Rotating before bounding: a Kitaev–Γ model on a triangle

Each site has a spin ½ with Pauli matrices X, Y, Z, and a string is a product of these. Enclose the lowest eigenvalue E₀ of
  (a) H = −Z₁Z₂ − X₁X₃ − Y₂Y₃ + 2X₁Y₂ + 2Y₁X₂ + 2Y₁Z₃ + 2Z₁Y₃ + 2X₂Z₃ + 2Z₂X₃
  (b) H = −Z₁Z₂ − X₁X₃ − Y₂Y₃ − X₁Y₂ − Y₁X₂ − Y₁Z₃ − Z₁Y₃ − X₂Z₃ − Z₂X₃

Bounds, including intermediate ones, are rounded outwards (lower ones down, upper ones up). Percentages come from the rounded numbers as printed.

(a) A sum Σ aP of mutually anticommuting strings squares to Σ a², so it is at least −√(Σ a²). Splitting the terms into such groups,
  2Y₁X₂ − X₁X₃ − Y₂Y₃ ≥ −√(4 + 1 + 1) = −√6
  2X₁Y₂ + 2Z₂X₃ + 2Y₁Z₃ ≥ −√(4 + 4 + 4) = −2√3
  2X₂Z₃ + 2Z₁Y₃ ≥ −√(4 + 4) = −2√2
  −Z₁Z₂ ≥ −1
and E₀ ≥ −1 − 2√2 − 2√3 − √6 ≥ −9.7421.

A unitary U = exp(iθG/2) keeps the spectrum but changes this bound, so G and θ can be chosen to improve it. A string P that anticommutes with G becomes U†PU = cP + i·sPG, where c = cos θ and s = sin θ. G = Z₁X₂X₃ with c = 0.6, s = 0.8 sends
  −Z₁Z₂ → −0.6Z₁Z₂ + 0.8Y₂X₃, −X₁X₃ → −0.6X₁X₃ − 0.8Y₁X₂, 2Y₁X₂ → 1.2Y₁X₂ − 1.6X₁X₃, 2Z₁Y₃ → 1.2Z₁Y₃ + 1.6X₂Z₃, 2X₂Z₃ → 1.2X₂Z₃ − 1.6Z₁Y₃, 2Z₂X₃ → 1.2Z₂X₃ − 1.6Z₁Y₂
and gives H′ = −0.6Z₁Z₂ + 0.8Y₂X₃ − 2.2X₁X₃ + 0.4Y₁X₂ − Y₂Y₃ + 2X₁Y₂ + 2Y₁Z₃ − 0.4Z₁Y₃ + 2.8X₂Z₃ + 1.2Z₂X₃ − 1.6Z₁Y₂.
G = X₁Z₂Z₃ with c = 0.6, s = 0.8 sends
  −0.6Z₁Z₂ → −0.36Z₁Z₂ + 0.48Y₁Z₃, −2.2X₁X₃ → −1.32X₁X₃ − 1.76Z₂Y₃, 2X₁Y₂ → 1.2X₁Y₂ − 1.6X₂Z₃, 2Y₁Z₃ → 1.2Y₁Z₃ + 1.6Z₁Z₂, 2.8X₂Z₃ → 1.68X₂Z₃ + 2.24X₁Y₂, 1.2Z₂X₃ → 0.72Z₂X₃ + 0.96X₁Y₃
and gives H″ = 1.24Z₁Z₂ + 1.68Y₁Z₃ + 0.8Y₂X₃ − 1.32X₁X₃ − 1.76Z₂Y₃ + 0.4Y₁X₂ − Y₂Y₃ + 3.44X₁Y₂ + 0.08X₂Z₃ − 0.4Z₁Y₃ + 0.72Z₂X₃ + 0.96X₁Y₃ − 1.6Z₁Y₂.
G = Z₁X₂Y₃ with c = 0.6, s = 0.8 sends
  1.24Z₁Z₂ → 0.744Z₁Z₂ − 0.992Y₂Y₃, −1.76Z₂Y₃ → −1.056Z₂Y₃ + 1.408Z₁Y₂, 0.4Y₁X₂ → 0.24Y₁X₂ − 0.32X₁Y₃, −Y₂Y₃ → −0.6Y₂Y₃ − 0.8Z₁Z₂, 0.08X₂Z₃ → 0.048X₂Z₃ + 0.064Z₁X₃, 0.96X₁Y₃ → 0.576X₁Y₃ + 0.768Y₁X₂, −1.6Z₁Y₂ → −0.96Z₁Y₂ − 1.28Z₂Y₃
and gives H‴ = −0.056Z₁Z₂ − 1.592Y₂Y₃ + 1.68Y₁Z₃ + 0.8Y₂X₃ − 1.32X₁X₃ − 2.336Z₂Y₃ + 0.448Z₁Y₂ + 1.008Y₁X₂ + 0.256X₁Y₃ + 3.44X₁Y₂ + 0.048X₂Z₃ + 0.064Z₁X₃ − 0.4Z₁Y₃ + 0.72Z₂X₃.

Grouping again,
  1.008Y₁X₂ − 1.32X₁X₃ + 0.064Z₁X₃ − 1.592Y₂Y₃ ≥ −2.302
  −0.056Z₁Z₂ + 0.048X₂Z₃ ≥ −0.074
  3.44X₁Y₂ + 0.448Z₁Y₂ + 0.72Z₂X₃ + 1.68Y₁Z₃ − 2.336Z₂Y₃ ≥ −4.565
  0.8Y₂X₃ + 0.256X₁Y₃ − 0.4Z₁Y₃ ≥ −0.931
so E₀ ≥ −7.872.

For an upper bound, use the original H and take the state (unnormalized, with Z = 1 on ↑):
  3|↑↑↑⟩ + (−1 − i)|↑↑↓⟩ − i|↑↓↑⟩ + (−1 − i)|↑↓↓⟩ − |↓↑↑⟩ + (1 − i)|↓↑↓⟩ − 3i|↓↓↑⟩ + (1 − i)|↓↓↓⟩ on sites 1, 2 and 3, with ⟨X₁Y₂⟩ = ⟨Z₁Y₃⟩ = ⟨Z₂X₃⟩ = −4/7, ⟨X₁X₃⟩ = ⟨Z₁Z₂⟩ = ⟨Y₂Y₃⟩ = 4/7, ⟨Y₁X₂⟩ = −3/7, ⟨Y₁Z₃⟩ = ⟨X₂Z₃⟩ = −2/7
This gives ⟨H⟩ = −4/7 − 4/7 − 4/7 + 2·(−4/7) + 2·(−3/7) + 2·(−2/7) + 2·(−4/7) + 2·(−2/7) + 2·(−4/7) = −50/7 ≤ −7.1428.

Hence −7.872 ≤ E₀ ≤ −7.1428, a gap of 10% of the trial energy's depth below the spectrum's mean (at 0). Numerically (uncertified) E₀ ≈ −7.1962, so the lower bound has 93% of the slack.

(b) Grouping the terms,
  −Z₁Z₂ − X₁X₃ − Y₂Y₃ ≥ −√(1 + 1 + 1) = −√3
  −X₁Y₂ − Z₂X₃ − Y₁Z₃ ≥ −√(1 + 1 + 1) = −√3
  −X₂Z₃ − Z₁Y₃ ≥ −√(1 + 1) = −√2
  −Y₁X₂ ≥ −1
and E₀ ≥ −1 − √2 − 2√3 ≥ −5.8784.

G = Y₁Z₂X₃ with c = 0.6, s = −0.8 sends
  −Z₁Z₂ → −0.6Z₁Z₂ + 0.8X₁X₃, −X₁X₃ → −0.6X₁X₃ − 0.8Z₁Z₂, −Y₁X₂ → −0.6Y₁X₂ + 0.8Y₂X₃, −Y₁Z₃ → −0.6Y₁Z₃ − 0.8Z₂Y₃
and gives H′ = −1.4Z₁Z₂ + 0.2X₁X₃ − Y₂Y₃ − X₁Y₂ − 0.6Y₁X₂ + 0.8Y₂X₃ − 0.6Y₁Z₃ − 0.8Z₂Y₃ − Z₁Y₃ − X₂Z₃ − Z₂X₃.
G = Z₁Y₂Z₃ with c = 0.6, s = 0.8 sends
  −1.4Z₁Z₂ → −0.84Z₁Z₂ − 1.12X₂Z₃, −Y₂Y₃ → −0.6Y₂Y₃ + 0.8Z₁X₃, −X₁Y₂ → −0.6X₁Y₂ − 0.8Y₁Z₃, 0.8Y₂X₃ → 0.48Y₂X₃ + 0.64Z₁Y₃, −0.6Y₁Z₃ → −0.36Y₁Z₃ + 0.48X₁Y₂, −Z₁Y₃ → −0.6Z₁Y₃ + 0.8Y₂X₃, −X₂Z₃ → −0.6X₂Z₃ + 0.8Z₁Z₂
and gives H″ = −0.04Z₁Z₂ − 1.72X₂Z₃ + 0.2X₁X₃ − 0.6Y₂Y₃ + 0.8Z₁X₃ − 0.12X₁Y₂ − 1.16Y₁Z₃ − 0.6Y₁X₂ + 1.28Y₂X₃ + 0.04Z₁Y₃ − 0.8Z₂Y₃ − Z₂X₃.
G = Z₁X₂Y₃ with c = 0.6, s = −0.8 sends
  −0.04Z₁Z₂ → −0.024Z₁Z₂ − 0.032Y₂Y₃, −1.72X₂Z₃ → −1.032X₂Z₃ + 1.376Z₁X₃, −0.6Y₂Y₃ → −0.36Y₂Y₃ + 0.48Z₁Z₂, 0.8Z₁X₃ → 0.48Z₁X₃ + 0.64X₂Z₃, −0.6Y₁X₂ → −0.36Y₁X₂ − 0.48X₁Y₃, −0.8Z₂Y₃ → −0.48Z₂Y₃ − 0.64Z₁Y₂
and gives H‴ = 0.456Z₁Z₂ − 0.392Y₂Y₃ − 0.392X₂Z₃ + 1.856Z₁X₃ + 0.2X₁X₃ − 0.12X₁Y₂ − 1.16Y₁Z₃ − 0.36Y₁X₂ − 0.48X₁Y₃ + 1.28Y₂X₃ + 0.04Z₁Y₃ − 0.48Z₂Y₃ − 0.64Z₁Y₂ − Z₂X₃.

Grouping again,
  −0.36Y₁X₂ + 0.2X₁X₃ + 1.856Z₁X₃ − 0.48Z₂Y₃ − 0.392Y₂Y₃ ≥ −2
  0.456Z₁Z₂ − 0.64Z₁Y₂ − 0.392X₂Z₃ − 0.48X₁Y₃ ≥ −1.001
  −0.12X₁Y₂ + 0.04Z₁Y₃ ≥ −0.127
  −Z₂X₃ + 1.28Y₂X₃ − 1.16Y₁Z₃ ≥ −1.996
so E₀ ≥ −5.124.

For an upper bound, use the original H and take the state:
  7|↑↑↑⟩ + (3 + 3i)|↑↑↓⟩ + (3 + i)|↑↓↑⟩ + (−2 + i)|↑↓↓⟩ + (1 + 3i)|↓↑↑⟩ + (2 + i)|↓↑↓⟩ + 5i|↓↓↑⟩ on sites 1, 2 and 3, with ⟨X₁Y₂⟩ = ⟨X₁X₃⟩ = ⟨Z₁Z₂⟩ = ⟨Z₁Y₃⟩ = ⟨Y₂Y₃⟩ = ⟨Z₂X₃⟩ = 31/61, ⟨Y₁X₂⟩ = ⟨Y₁Z₃⟩ = ⟨X₂Z₃⟩ = 39/61
This gives ⟨H⟩ = −31/61 − 31/61 − 31/61 − 31/61 − 39/61 − 39/61 − 31/61 − 39/61 − 31/61 = −303/61 ≤ −4.9672.

Hence −5.124 ≤ E₀ ≤ −4.9672, a gap of 3.2% of the trial energy's depth below the spectrum's mean (at 0). Numerically E₀ ≈ −5.0000, so the lower bound has 79% of the slack.